A ladder of bounds on the lowest ¹A₁′, ³A₂″ and ³E′ levels of two electrons on six charges 5/4 (centred trigonal bipyramid, R = 1.5 bohr)

Two electrons move in the continuum around fixed point charges: X(2) and X(3) are the poles of a trigonal bipyramid and X(4), X(5) and X(6) its equator, all at a distance R from X(1) at its centre, where R = 1.5. In atomic units Ĥ = h₁ + h₂ + 1/r₁₂, with h = −∇²/2 − (5/4)/r_X(1) − (5/4)/r_X(2) − (5/4)/r_X(3) − (5/4)/r_X(4) − (5/4)/r_X(5) − (5/4)/r_X(6). Energies omit the Coulomb energy among the centres, 5·(25/16)/1.5 + 6·(25/16)/2.1213 + 3·(25/16)/2.5981 + (25/16)/3 ≈ 11.953. The point group is D3h, with X(1) at (0, 0, 0), X(2) at (0, 0, 1.50) and X(4) at (1.50, 0, 0) and the others placed by symmetry. In each of the sectors ¹A₁′ (totally symmetric), ³A₂″ (transforming like z) and ³E′ (transforming like x), the levels are E₀ ≤ E₁ ≤ …, with each multiplet counted once. Enclose E₀.

Bounds are rounded outwards (lower ones and ρ down, upper ones up). Percentage gaps come from the printed numbers.

The simplest bound unites the centres. With the hydrogen-like g_A = −∇²/2 − 7.5/r_A, h = (1/6)g_X(1) + (1/6)g_X(2) + (1/6)g_X(3) + (1/6)g_X(4) + (1/6)g_X(5) + (1/6)g_X(6), so dropping the repulsion and filling each g's shells gives at least −56.25 for singlets (1s²) and −35.15625 for triplets (1s 2s). The states of h below −1.37 are counted by the eigenvalues above 1 of its Birman–Schwinger kernel. Expanding that in 1224 Sturmians, with a bound on the rest, shows that eigenvalue number 27 is at most 0.957, so there are only 26: 6×a₁′ + 3×a₂″ + 5×e′ + 3×e″ + a₂′. Gaussian orbitals |i⟩ approximate those, and a₂″ + e′ + e″ more allow for correlation. Bounds on their residuals prove h ≥ Σ eᵢ|i⟩⟨i| − 1.37(1 − P), where P projects on all 31. These are the main ones used below, with their radius about the centre of charge, their mean inverse distance from each kind of centre (which shows where they sit) and their e:

orbital | √⟨r²⟩ | ⟨1/r_X(1)⟩ | ⟨1/r_X(2)⟩ | ⟨1/r_X(4)⟩ | e
1a₁′ | 1.07 | 1.44 | 0.68 | 0.67 | −4.870
1a₂″ | 1.58 | 0.75 | 0.93 | 0.51 | −3.730
1e′ | 1.60 | 0.75 | 0.51 | 0.77 | −3.625
2a₁′ | 1.82 | 0.69 | 0.94 | 0.52 | −3.063
3a₁′ | 1.9 | 0.98 | 0.49 | 0.67 | −2.950
2e′ | 2.0 | 0.59 | 0.46 | 0.58 | −2.491
2a₂″ | 2.8 | 0.51 | 0.48 | 0.38 | −1.999
3e′ | 2.9 | 0.49 | 0.37 | 0.42 | −1.953
3a₂″ | 2.4 | 0.48 | 0.59 | 0.44 | −1.876

¹A₁′ has 6·7/2 (a₁′⊗a₁′) + 4·5/2 (a₂″⊗a₂″) + 6·7/2 (e′⊗e′) + 4·5/2 (e″⊗e″) + 1·2/2 (a₂′⊗a₂′) = 63 configurations. ³A₂″ has 6·4 (a₁′⊗a₂″) + 6·4 (e′⊗e″) = 48 configurations. ³E′ has 6·6 (a₁′⊗e′) + 4·4 (a₂″⊗e″) + 6·5/2 (e′⊗e′) + 6·1 (e′⊗a₂′) + 4·3/2 (e″⊗e″) = 79 configurations. Without repulsion a configuration has its bare energy, the sum of its e. A state with an electron outside P is only known to lie above −4.870 − 1.37 = −6.240, a ceiling on every bound from these orbitals. Bazley's projection restores part of the repulsion: by Cauchy–Schwarz, 1/r₁₂ is at least the operator that is (Q r₁₂ Q)⁻¹ on a set Q of configurations and 0 elsewhere, so that replacement lowers every level.

Alone in Q, a configuration is lifted by 1/⟨r₁₂⟩, which is less than its true ⟨1/r₁₂⟩, while the others stay at their bare energies. The lowest few are:

sector | configuration | bare | ⟨r₁₂⟩ | bare + 1/⟨r₁₂⟩ | ⟨1/r₁₂⟩
¹A₁′ | (1a₁′)² | −4.870 − 4.870 = −9.740 | 1.386 | −9.02 | 0.944
¹A₁′ | 1a₁′ 2a₁′ | −4.870 − 3.063 = −7.933 | 1.945 | −7.42 | 0.679
¹A₁′ | 1a₁′ 3a₁′ | −4.870 − 2.950 = −7.820 | 1.931 | −7.30 | 0.784
¹A₁′ | (1a₂″)² | −3.730 − 3.730 = −7.460 | 2.007 | −6.96 | 0.717
³A₂″ | 1a₁′ 1a₂″ | −4.870 − 3.730 = −8.600 | 2.006 | −8.10 | 0.570
³A₂″ | 1a₁′ 2a₂″ | −4.870 − 1.999 = −6.869 | 2.823 | −6.51 | 0.429
³A₂″ | 1a₂″ 2a₁′ | −3.730 − 3.063 = −6.793 | 2.749 | −6.43 | 0.430
³A₂″ | 1a₁′ 3a₂″ | −4.870 − 1.876 = −6.746 | 2.503 | −6.35 | 0.464
³E′ | 1a₁′ 1e′ | −4.870 − 3.625 = −8.495 | 1.988 | −7.99 | 0.574
³E′ | 1a₁′ 2e′ | −4.870 − 2.491 = −7.361 | 2.157 | −6.90 | 0.533
³E′ | 1a₁′ 3e′ | −4.870 − 1.953 = −6.823 | 2.894 | −6.48 | 0.416
³E′ | 1e′ 2a₁′ | −3.625 − 3.063 = −6.688 | 2.336 | −6.26 | 0.482

With Q made of all configurations of the lowest orbitals (45 s in all), each sector's first two levels are bounded as follows:

orbitals | size of Q in ¹A₁′ | E₀ ≥ | E₁ ≥ | size of Q in ³A₂″ | E₀ ≥ | E₁ ≥ | size of Q in ³E′ | E₀ ≥ | E₁ ≥
1 | 1 | −9.019 | −7.933 | 0 | −8.600 | −6.869 | 0 | −8.495 | −7.361
2 | 2 | −9.009 | −7.933 | 1 | −8.102 | −6.869 | 0 | −8.495 | −7.361
4 | 3 | −8.992 | −7.933 | 1 | −8.102 | −6.869 | 1 | −7.993 | −7.361
5 | 5 | −8.985 | −7.820 | 2 | −8.090 | −6.869 | 2 | −7.992 | −7.361
8 | 10 | −8.951 | −7.412 | 3 | −8.082 | −6.869 | 7 | −7.973 | −6.894
13 | 16 | −8.944 | −7.411 | 9 | −8.069 | −6.746 | 14 | −7.961 | −6.892
18 | 32 | −8.940 | −7.402 | 19 | −8.068 | −6.503 | 29 | −7.960 | −6.888
26 | 49 | −8.938 | −7.398 | 33 | −8.067 | −6.501 | 57 | −7.959 | −6.875
27 | 53 | −8.935 | −7.395 | 39 | −8.064 | −6.494 | 60 | −7.958 | −6.875
31 | 63 | −8.931 | −7.395 | 48 | −8.063 | −6.492 | 79 | −7.956 | −6.869

For a normalized ψ of K symmetrized correlated Gaussians, λ = ⟨Ĥ⟩ is an upper bound and r = (Ĥ − λ)ψ is the residual. If λ < ρ ≤ E₁, then (Ĥ − E₀)(Ĥ − ρ) ≥ 0, which gives Temple's E₀ ≥ λ − ‖r‖²/(ρ − λ). Even with half its kinetic energy, h is certified to stay above −5.9. So with T the electrons' kinetic energy and any s > 0, Ĥ + c ≥ (T + s)/2 for c = 11.8 + s/2. Dividing the product by Ĥ + c discounts the residual's short wavelengths, and gives the weighted bound E₀ ≥ λ − μ(ρ + c)/(ρ − λ) for a certified μ ≥ 2⟨r|(T + s)⁻¹|r⟩. Both norms are rounded up far enough to cover the rounding of λ.

¹A₁′ has ρ = −7.395, s = 2 and c = 12.8:

K | λ | ‖r‖² | μ | Temple's bound | weighted bound | seconds
1 | −8.659 | 2.65 | 0.366 | −10.76 | −10.225 | 0.2
2 | −8.767 | 2.34 | 0.210 | −10.48 | −9.595 | 0.4
4 | −8.842 | 2.07 | 0.0936 | −10.28 | −9.192 | 0.9
8 | −8.8720 | 1.34 | 0.0265 | −9.780 | −8.9690 | 1.9
16 | −8.8806 | 0.637 | 0.00713 | −9.310 | −8.9066 | 4.4
32 | −8.88322 | 0.364 | 0.00142 | −9.128 | −8.88838 | 14
64 | −8.883687 | 0.139 | 0.000196 | −8.9771 | −8.884399 | 48

In the last row ρ − λ = 1.488687, so the weighted bound subtracts 0.000196·5.405/1.488687 ≤ 0.000712.

³A₂″ has ρ = −6.492, s = 2 and c = 12.8:

K | λ | ‖r‖² | μ | Temple's bound | weighted bound | seconds
1 | −7.837 | 2.41 | 0.331 | −9.63 | −9.390 | 0.2
2 | −7.932 | 2.17 | 0.199 | −9.44 | −8.804 | 0.3
4 | −8.008 | 1.69 | 0.0772 | −9.13 | −8.330 | 0.7
8 | −8.0372 | 1.08 | 0.0232 | −8.737 | −8.1320 | 1.9
16 | −8.0459 | 0.594 | 0.00546 | −8.429 | −8.0681 | 5.4
32 | −8.04788 | 0.296 | 0.00108 | −8.239 | −8.05226 | 16
64 | −8.048238 | 0.132 | 0.000136 | −8.1331 | −8.048790 | 54

In the last row ρ − λ = 1.556238, so the weighted bound subtracts 0.000136·6.308/1.556238 ≤ 0.000552.

³E′ has ρ = −6.869, s = 2 and c = 12.8:

K | λ | ‖r‖² | μ | Temple's bound | weighted bound | seconds
1 | −7.727 | 2.37 | 0.328 | −10.49 | −9.995 | 0.2
2 | −7.827 | 2.14 | 0.193 | −10.07 | −9.022 | 0.3
4 | −7.896 | 1.60 | 0.0771 | −9.46 | −8.342 | 0.7
8 | −7.922 | 1.07 | 0.0305 | −8.94 | −8.094 | 1.7
16 | −7.9348 | 0.769 | 0.00788 | −8.657 | −7.9787 | 5.0
32 | −7.93766 | 0.357 | 0.00154 | −8.272 | −7.94621 | 15
64 | −7.93818 | 0.147 | 0.000224 | −8.076 | −7.93943 | 53

In the last row ρ − λ = 1.06918, so the weighted bound subtracts 0.000224·5.931/1.06918 ≤ 0.00125.

Here are the lower bounds together. In brackets is each one's gap to the best upper bound, relative to the ionization energy (the ion's ground energy, from a separate trial function, less this level's upper bound: −4.868 + 8.883 = 4.015 for ¹A₁′, −4.868 + 8.048 = 3.180 for ³A₂″, −4.868 + 7.938 = 3.070 for ³E′).

method | ¹A₁′ | ³A₂″ | ³E′
united centres | −56.25 (1180%) | −35.157 (852%) | −35.157 (887%)
bare | −9.740 (21%) | −8.600 (17%) | −8.495 (18%)
Bazley, one configuration | −9.019 (3.4%) | −8.102 (1.7%) | −7.993 (1.8%)
Bazley, 31 orbitals | −8.931 (1.2%) | −8.063 (0.46%) | −7.956 (0.58%)
Temple | −8.9771 (2.3%) | −8.1331 (2.7%) | −8.076 (4.5%)
weighted | −8.884399 (0.018%) | −8.048790 (0.017%) | −7.93943 (0.041%)
E₀ ∈ | [−8.884399, −8.883687] | [−8.048790, −8.048238] | [−7.93943, −7.93818]

³A₂″ − ¹A₁′ is in [0.834897, 0.836161], and the first row whose bound on ³A₂″ proves that order is "bare". ³E′ − ¹A₁′ is in [0.944257, 0.946219], and the first row whose bound on ³E′ proves that order is "bare". Adding at least 11.952 for the centres puts ¹A₁′ above 3.067, at least 4.629 above separated centres with one 1s electron on a charge 5/4 and one 1s electron on another charge 5/4 (−25/32 − 25/32 = −1.5625). Adding at least 11.952 for the centres puts ³A₂″ above 3.903, at least 5.465 above separated centres with one 1s electron on a charge 5/4 and one 1s electron on another charge 5/4. The lowest triplet is ³A₂″, as the same methods give ³E′ ≥ −7.93943, ³A₁′ ≥ −7.408, ³E″ ≥ −6.857 and at least −6.788 in every other sector. The last trial functions have these means, which are not bounds (Σ runs over the electrons, and equivalent centres are averaged):

state | kinetic energy | r₁₂ | 1/r₁₂ | Σ1/r_X(1) | Σ1/r_X(2) | Σ1/r_X(4)
¹A₁′ | 1.961 | 1.62 | 0.773 | 2.578 | 1.358 | 1.333
³A₂″ | 2.434 | 2.14 | 0.530 | 2.082 | 1.618 | 1.164
³E′ | 2.451 | 2.11 | 0.535 | 2.080 | 1.175 | 1.437